Free energy of the two-species Widom–Rowlinson gas on a two-dimensional net with coordination 3, 4, 5 and 6

The infinite net has sites A, B, C and D in each cell (x,y). The bonds are A–A(0,1), A–B, A–C(−1,0), B–B(0,1), B–D, B–D(0,−1), C–D, C–D(0,−1), D–D(0,1) and their translates, where a bare letter means cell 0. Each site is empty (0, with n = 0) or holds a particle a or b (n = 1). cᵢⱼ is 1 for two particles of different species and otherwise 0. The Boltzmann weight has a factor (1 − cᵢⱼ) for each bond and (1/3)^nᵢ for each site. Z sums these weights on a box of N sites with free boundaries. Bound p = lim (ln Z)/N, which is −βf per site.

Bounds are rounded outwards (lower ones down, upper ones up). Gaps and percentages come from the printed numbers.

Give the states 0, a, b independent probabilities (3/4, 1/4, 0) on every site, which breaks no exclusion. By Gibbs–Bogoliubov, p is at least any state's entropy plus its mean log weight, here 0.5623 + (1/4) ln(1/3), so p ≥ 0.2876.

Order the sites by y, then x, then letter, and write the weight as a product of one factor W per site, which depends on that site and on a few earlier ones, its shield. Summing over the last site turns its W into a number R(shield), and so on backwards, so each site multiplies Z by between min R and max R. Moving a positive factor from some sites in one W to their translates in another leaves p unchanged, and can make R more even. Each site is numbered 0, and its shield 1, 2, … is the first k of its list, but always includes those before the semicolon, with which it interacts.
A: C(−1,0), A(0,−1); D(0,−1), B(0,−1), D(−1,0), A(1,−1), B(−1,0), D(1,−1)
B: A, D(0,−1), B(0,−1); D(−1,0), A(1,−1), D(1,−1), B(1,−1), B(−1,0)
C: D(0,−1); B, A(1,−1), D(1,−1), B(1,−1), A, D(−1,0), A(2,−1)
D: C, B, D(0,−1); A, D(−1,0), A(1,−1), D(1,−1), B(1,−1)
Shield states are listed up to permuting the species. States that break an exclusion within the shield cannot occur, and are left out.

With nothing moved, only the sites that interact with site 0 matter.
A: W = (1 − c₀₁)(1 − c₀₂) · (1/3)^n₀, so R(00) = 1 + 2×1/3 = 5/3, R(0a) = R(a0) = R(aa) = 1 + 1/3 = 4/3, R(ab) = 1.
B: With the exclusion already obeyed on 2–3, W = (1 − c₀₁)(1 − c₀₂)(1 − c₀₃) · (1/3)^n₀, so R(000) = 1 + 2×1/3 = 5/3, R(a0b) = R(ab0) = R(abb) = 1, and otherwise R = 4/3.
C: W = (1 − c₀₁) · (1/3)^n₀, so R(0) = 1 + 2×1/3 = 5/3, R(a) = 1 + 1/3 = 4/3.
D: With the exclusion already obeyed on 1–3 and 2–3, W = (1 − c₀₁)(1 − c₀₂)(1 − c₀₃) · (1/3)^n₀, so R(000) = 1 + 2×1/3 = 5/3, R(ab0) = 1, and otherwise R = 4/3.
Hence 1 × 1 × 4/3 × 1 ≤ e^(4p) ≤ 5/3 × 5/3 × 5/3 × 5/3, and 0.071 ≤ p ≤ 0.511.

At k = 1, move factors from 2 of A to 0 of A; 1 of B to 0 of A; 1 of C to 0 of D and 2 of D to 0 of B.
A: W = (1 − c₀₁)(1 − c₀₂) · (1/3)^n₀ · (4/5)^(2n₀ − n₂), so R(00) = 1 + 2×16/75 = 107/75, R(0a) = R(aa) = 5/4 + 4/15 = 91/60, R(a0) = 1 + 16/75 = 91/75, R(ab) = 5/4.
B: With the exclusion already obeyed on 2–3, W = (1 − c₀₁)(1 − c₀₂)(1 − c₀₃) · (1/3)^n₀ · (5/4)^(−n₀ + n₁), so R(000) = 1 + 2×4/15 = 23/15, R(00a) = R(0a0) = R(0aa) = 1 + 4/15 = 19/15, R(a0b) = R(ab0) = R(abb) = 5/4, and otherwise R = 19/12.
C: W = (1 − c₀₁) · (1/3)^n₀ · (5/4)^n₁, and R = 1 + 2×1/3 = 5/3 always.
D: With the exclusion already obeyed on 1–3 and 2–3, W = (1 − c₀₁)(1 − c₀₂)(1 − c₀₃) · (1/3)^n₀ · (4/5)^(n₀ − n₂), so R(000) = 1 + 2×4/15 = 23/15, R(00a) = R(a00) = R(a0a) = 1 + 4/15 = 19/15, R(ab0) = 5/4, and otherwise R = 19/12.
Hence 91/75 × 5/4 × 5/3 × 5/4 ≤ e^(4p) ≤ 91/60 × 19/12 × 5/3 × 19/12, and 0.287 ≤ p ≤ 0.462.

Next, arbitrary moved factors are optimized for each side separately, the lower one by a local search. The upper bound is then the Markov entropy decomposition, which replaces the entropy per site by that of a site given its shield. Gaps are relative to Δ ≈ 0.386, the midpoint of the best bounds.
k | shield states | p ≥ | p ≤ | gap/Δ | time
1 | 27 | 0.372 | 0.418 | 12% | 0.2 s
2 | 29 | 0.376 | 0.410 | 8.8% | 0.2 s
3 | 45 | 0.379 | 0.398 | 4.9% | 0.2 s
4 | 111 | 0.3827 | 0.3885 | 1.5% | 0.3 s
5 | 277 | 0.3858 | 0.3870 | 0.31% | 0.4 s
6 | 793 | 0.38611 | 0.38658 | 0.12% | 2 s
7 | 1,958 | 0.38626 | 0.38646 | 0.052% | 22 s
8 | 4,898 | 0.386333 | 0.386391 | 0.015% | 23 s

The Bethe approximation, 0.3840, lies 0.60% of Δ below the best lower bound. At k = 5, the upper bound is 0.511 with nothing moved, 0.4374 with one-site factors, 0.3883 with pairs and 0.3870 with triples, as with all factors.

The local distribution that attains the k = 8 upper bound has, uncertified, ⟨nᵢ⟩ = 0.261, against 0.250 in the product state. With the weight (1/3)^(nᵢ) changed to w^(nᵢ), w = 50/153 gives p ≤ 0.381251 and w = 17/50 gives p ≤ 0.391582. As p is convex in ln w, with slope ⟨nᵢ⟩, chords to p ≥ 0.386333 prove 0.2566 ≤ ⟨nᵢ⟩ ≤ 0.2651, averaged over sites. For the entropy s = p − ⟨nᵢ⟩ ln(1/3) that means 0.6682 ≤ s ≤ 0.6777, out of ln 3 = 1.099.